Density-matrix conditions for a 10-site piece of the triangular lattice in the attractive Hubbard model

The sites, with one orbital each, lie on a triangular grid:

       1
     2   3   4   5
       6       7
 8   9  10

The 13 nearest-neighbour bonds are 1–2–3–4–5, 8–9–10, 1–3, 2–6, 3–6, 4–7, 5–7, 6–9 and 6–10. The Hamiltonian is H = −t Σ hᵢⱼ + U Σ nᵢ↑nᵢ↓, where hᵢⱼ = Σσ (c†ᵢσ cⱼσ + h.c.) hops along a bond. Here t = 1 and U = −6, so energies are in units of t.

We bound E₀, the lowest energy of this finite lattice model with five electrons and any spin, by minimizing ⟨H⟩ under conditions that every two-electron density matrix obeys. The dual solutions are verified in interval arithmetic.

Bounds are rounded outwards (lower ones down, upper ones up). Gaps, gains and their percentages come from the printed numbers, and those marked ≤ are rounded up.

The one-electron levels are −2.993, −2.086, −1.618, −0.280, 0.397, 0.618, 1, 1.365, 1.550 and 2.047, so five free electrons leave an open shell, with one in the orbital at −1.618. The best determinant found gives E₀ ≤ −16.927 and a Lanczos vector of spin 1/2 over 5400 determinants gives E₀ ≤ −18.374, a correlation energy of 1.447.

Averaged over spin rotations and the symmetry (5↔7), the one- and two-electron density matrices have 1883 distinct entries, which fix ⟨H⟩ and are tied by ⟨Σnᵢ⟩ = 5 and ⟨c†c(Σnᵢ − 5)⟩ = 0. Condition D asks for ⟨A†A⟩ ≥ 0 for every combination A of products cc, which gives blocks of 55 singlet and 45 triplet pairs. Alone, it lets all 10 electron pairs take the ground state of two electrons with the one-body terms divided by 4. That energy is at least −6.1443 for a singlet and −1.2698 for a triplet, so E₀ ≥ 10×(−6.1443) = −61.4430. This puts 2.04 electrons in one orbital.

Q does the same for c†c†, and G for c†c less a constant, with 100 charge and 100 spin operators. T1 and T2 ask for ⟨A†A + AA†⟩ ≥ 0 with A made of ccc or of c†cc, in which three-electron terms cancel. Here their terms lie on at most two sites or on one of the 17 connected triples. Symmetry splits the blocks further.

conditions | largest block | seconds | E₀ ≥ | gap/correlation energy
DQ | 46 | 2.8 | −61.318 | 2968%
DG | 82 | 5.8 | −19.798 | 98%
DQG | 82 | 5.7 | −19.786 | 98%
DQG + T1 | 104 | 7.2 | −19.776 | 97%
DQG + T2 terms within a bond | 82 | 6.0 | −19.783 | 97%
DQG + T2 terms on any two sites | 228 | 10 | −19.653 | 88%
DQG + T1 + T2 | 321 | 22 | −19.610 | 85%

The optima found violate the missing conditions by these lowest eigenvalues, for A with a unit vector of coefficients over distinct products of spin orbitals.

optimum | Q (singlet, triplet) | G (charge, spin) | T1 (spin ½, 3/2) | T2 (spin ½, 3/2)
D | −0.69, −0.69 | −2.5, −3.1 | −1.1, −1.1 | −3.1, −3.1
DQ | imposed | −1.4, −1.7 | −0.30, −0.19 | −1.7, −1.7
DG | −0.066, ≥ 0 | imposed | −0.041, ≥ 0 | −0.067, −0.021
DQG | imposed | imposed | −0.024, ≥ 0 | −0.055, −0.019
DQG + T1 | imposed | imposed | imposed | −0.049, −0.016

A most violated T2 operator at the DQG optimum has 1%, 68% and 31% of its weight on one, two and three sites. Of the 0.176 that T1 and T2 gain together, T1 alone brings 6% and T2 within bonds 2%. Taking one block out of DQG lowers its unrounded bound by 41.072 for G's spin block, 0.044 for D's singlets, 0.037 for G's charge block, 0.013 for Q's singlets and 0.005 for D's triplets, and by under 0.001 for Q's triplets. Some of the uncertified optimal moments compare with the symmetry-averaged trial state's as follows.

moment | DQ | DQG | all five | trial state
⟨n₁⟩ | 0.373 | 0.298 | 0.325 | 0.234
⟨n₂⟩ | 0.682 | 0.515 | 0.530 | 0.435
⟨n₃⟩ | 0.819 | 0.701 | 0.698 | 0.638
⟨n₄⟩ | 0.658 | 0.729 | 0.683 | 0.813
⟨n₅⟩ | 0.327 | 0.479 | 0.482 | 0.531
⟨n₁↑n₁↓⟩ | 0.729 | 0.105 | 0.114 | 0.038
⟨n₂↑n₂↓⟩ | 1.333 | 0.186 | 0.189 | 0.100
⟨n₃↑n₃↓⟩ | 1.597 | 0.263 | 0.256 | 0.173
⟨n₄↑n₄↓⟩ | 1.293 | 0.288 | 0.267 | 0.300
⟨n₅↑n₅↓⟩ | 0.641 | 0.183 | 0.185 | 0.186
⟨h₁₂⟩ | 0.191 | 0.538 | 0.575 | 0.534
⟨h₁₃⟩ | 0.208 | 0.610 | 0.643 | 0.629
⟨h₂₃⟩ | 0.283 | 0.815 | 0.847 | 0.845
⟨h₂₆⟩ | 0.264 | 0.650 | 0.608 | 0.666
⟨h₃₄⟩ | 0.225 | 0.559 | 0.504 | 0.572
⟨S₁·S₂⟩ | −0.012 | −0.026 | −0.029 | −0.016
⟨S₁·S₃⟩ | −0.013 | −0.029 | −0.032 | −0.020
⟨S₂·S₃⟩ | −0.018 | −0.042 | −0.047 | −0.034
⟨S₂·S₆⟩ | −0.016 | −0.028 | −0.028 | −0.024
natural occupation 2 | 0.794 | 1.435 | 1.352 | 1.641
natural occupation 3 | 0.672 | 0.889 | 1.020 | 0.902
natural occupation 4 | 0.572 | 0.220 | 0.214 | 0.191

As the electron number N varies, the first three rungs give these lower bounds.

N | best determinant | trial spin | E₀ ≤ | DQ | DG | DQG | last gap/correlation energy
2 | −7.61758 | 0 | −8.39752 | −8.39753 | −8.39753 | −8.39753 | ≤0.01%
3 | −10.030 | 1/2 | −10.911 | −19.790 | −12.136 | −12.136 | 139%
4 | −14.702 | 0 | −15.935 | −37.484 | −16.062 | −16.060 | 10%
5 | −16.927 | 1/2 | −18.374 | −61.318 | −19.798 | −19.786 | 98%
6 | −21.457 | 0 | −23.190 | −91.207 | −23.428 | −23.416 | 13%
7 | −23.129 | 1/2 | −24.783 | −127.118 | −26.798 | −26.700 | 116%